Ranking seven arrangements of BeH₂⁴⁺ at R = 0.8 bohr

Two electrons move in the continuum around fixed charges Z = 4, 1 and 1. In atomic units Ĥ is the sum of h = −∇²/2 − ΣZ/r for each electron and the Coulomb energies among the electrons and among the centres. With R = 0.8, the shapes are:
(a) H(1), Be and H(2) lie on a line in that order, with spacing R (D∞h)
(b) Be, H(1) and H(2) lie on a line in that order, with spacing R (C∞v)
(c) H(1) and H(2) are each a distance R from Be, at an angle of 90° (C2v, in the yz plane)
(d) Be and H(2) are each a distance R from H(1), at an angle of 90° (Cs)
(e) H(1) and H(2) are each a distance R from Be, at an angle of 120° (C2v, in the yz plane)
(f) Be and H(2) are each a distance R from H(1), at an angle of 120° (Cs)
(g) Be, H(1) and H(2) form an equilateral triangle of side R (C2v, in the yz plane)
How are their lowest singlets and triplets ordered?

Bounds are rounded outwards (lower ones down, upper ones up). Widths come from the printed bounds.

Each shape's own Coulomb energy, and certified bounds on its lowest one-electron levels, are:

shape | centres' energy | lower bounds on the levels of h
(a) | 2·4/0.8 + 1/1.6 = 10.625 | 1σg −10.500, 1σu −4.492, 2σg −3.710
(b) | 1/0.8 + 4/0.8 + 4/1.6 = 8.75 | 1σ −9.909, 2σ −4.608, 1π −3.450
(c) | 2·4/0.8 + 1/1.131 ≈ 10.884 | 1a₁ −10.527, 2a₁ −4.443, 1b₂ −4.242
(d) | 1/0.8 + 4/0.8 + 4/1.131 ≈ 9.79 | 1a′ −10.172, 2a′ −4.762, 3a′ −3.784
(e) | 2·4/0.8 + 1/1.386 ≈ 10.722 | 1a₁ −10.512, 1b₂ −4.384, 2a₁ −4.152
(f) | 1/0.8 + 4/0.8 + 4/1.3856 ≈ 9.137 | 1a′ −10.005, 2a′ −4.683, 3a′ −3.594
(g) | 1/0.8 + 2·4/0.8 = 11.25 | 1a₁ −10.548, 2a₁ −4.793, 1b₂ −4.050

The electrons' repulsion is positive, so filling those levels gives a lower bound, called bare. Bazley's bound restores part of the repulsion, by the Cauchy–Schwarz inequality 1/r₁₂ ≥ (Q r₁₂ Q)⁻¹ on a set Q of orbital pairs. Correlated Gaussians give the upper bound. If that lies below Bazley's bound ρ on the next level of the same symmetry (or a later one, if several are treated together), their residual, weighted by the inverse kinetic energy, gives a third lower bound (Temple and Lehmann). The lowest singlet has no node and so is totally symmetric, while for other spins the lower bounds are taken over every symmetry and Gaussians are tried in the likeliest. The leading configurations' weights are uncertified. Energies below include the centres' own, unrounded. Each enclosure's width is divided by the difference between the table's highest and lowest upper bounds, and braces group overlapping enclosures.

singlet | lowest found | bare | Bazley | best enclosure | width
(a) | ¹Σg⁺ (1σg)² 98% | −10.375 | −8.170 | [−8.0114742, −8.0114613] | 0.0011%
(b) | ¹Σ⁺ (1σ)² 98% | −11.068 | −8.882 | [−8.72751887, −8.72751241] | 0.00053%
(c) | ¹A₁ (1a₁)² 98% | −10.171 | −7.967 | [−7.8181512, −7.8181265] | 0.0020%
(d) | ¹A′ (1a′)² 98% | −10.559 | −8.372 | [−8.2281933, −8.2281774] | 0.0013%
(e) | ¹A₁ (1a₁)² 98% | −10.303 | −8.097 | [−7.9431417, −7.9431154] | 0.0022%
(f) | ¹A′ (1a′)² 98% | −10.874 | −8.687 | [−8.5409005, −8.5408875] | 0.0011%
(g) | ¹A₁ (1a₁)² 98% | −9.846 | −7.650 | [−7.5077532, −7.5077211] | 0.0026%

So (b) < (f) < (d) < (a) < (e) < (c) < (g), with (b) the lowest of these by at least 0.18661191. Of 21 comparisons with the upper bounds, the bare bounds settle 0, Bazley's 19 and the best 21. Without the centres' energy the order is (g) < (c) < (e) < (a) < (d) < (f) < (b).

triplet | lowest found | bare | Bazley | best enclosure | width
(a) | ³Σu⁺ 1σg 1σu 98% | −4.367 | −3.321 | [−3.306536, −3.306405] | 0.0073%
(b) | ³Σ⁺ 1σ 2σ 98% | −5.767 | −4.852 | [−4.839896, −4.839761] | 0.0075%
(c) | ³A₁ 1a₁ 2a₁ 98% | −4.087 | −3.076 | [−3.062264, −3.062018] | 0.014%
(d) | ³A′ 1a′ 2a′ 98% | −5.149 | −4.171 | [−4.160783, −4.160233] | 0.031%
(e) | ³B₂ 1a₁ 1b₂ 98% | −4.175 | −3.136 | [−3.1209115, −3.1208547] | 0.0032%
(f) | ³A′ 1a′ 2a′ 98% | −5.552 | −4.612 | [−4.602936, −4.602548] | 0.022%
(g) | ³A₁ 1a₁ 2a₁ 98% | −4.091 | −3.052 | [−3.039259, −3.039115] | 0.0080%

So (b) < (f) < (d) < (a) < (e) < (c) < (g), with (b) the lowest of these by at least 0.236825. Of 21 comparisons with the upper bounds, the bare bounds settle 10, Bazley's 21 and the best 21. Without the centres' energy the order is (g) < {(d), (c)} < (a) < (e) < (f) < (b).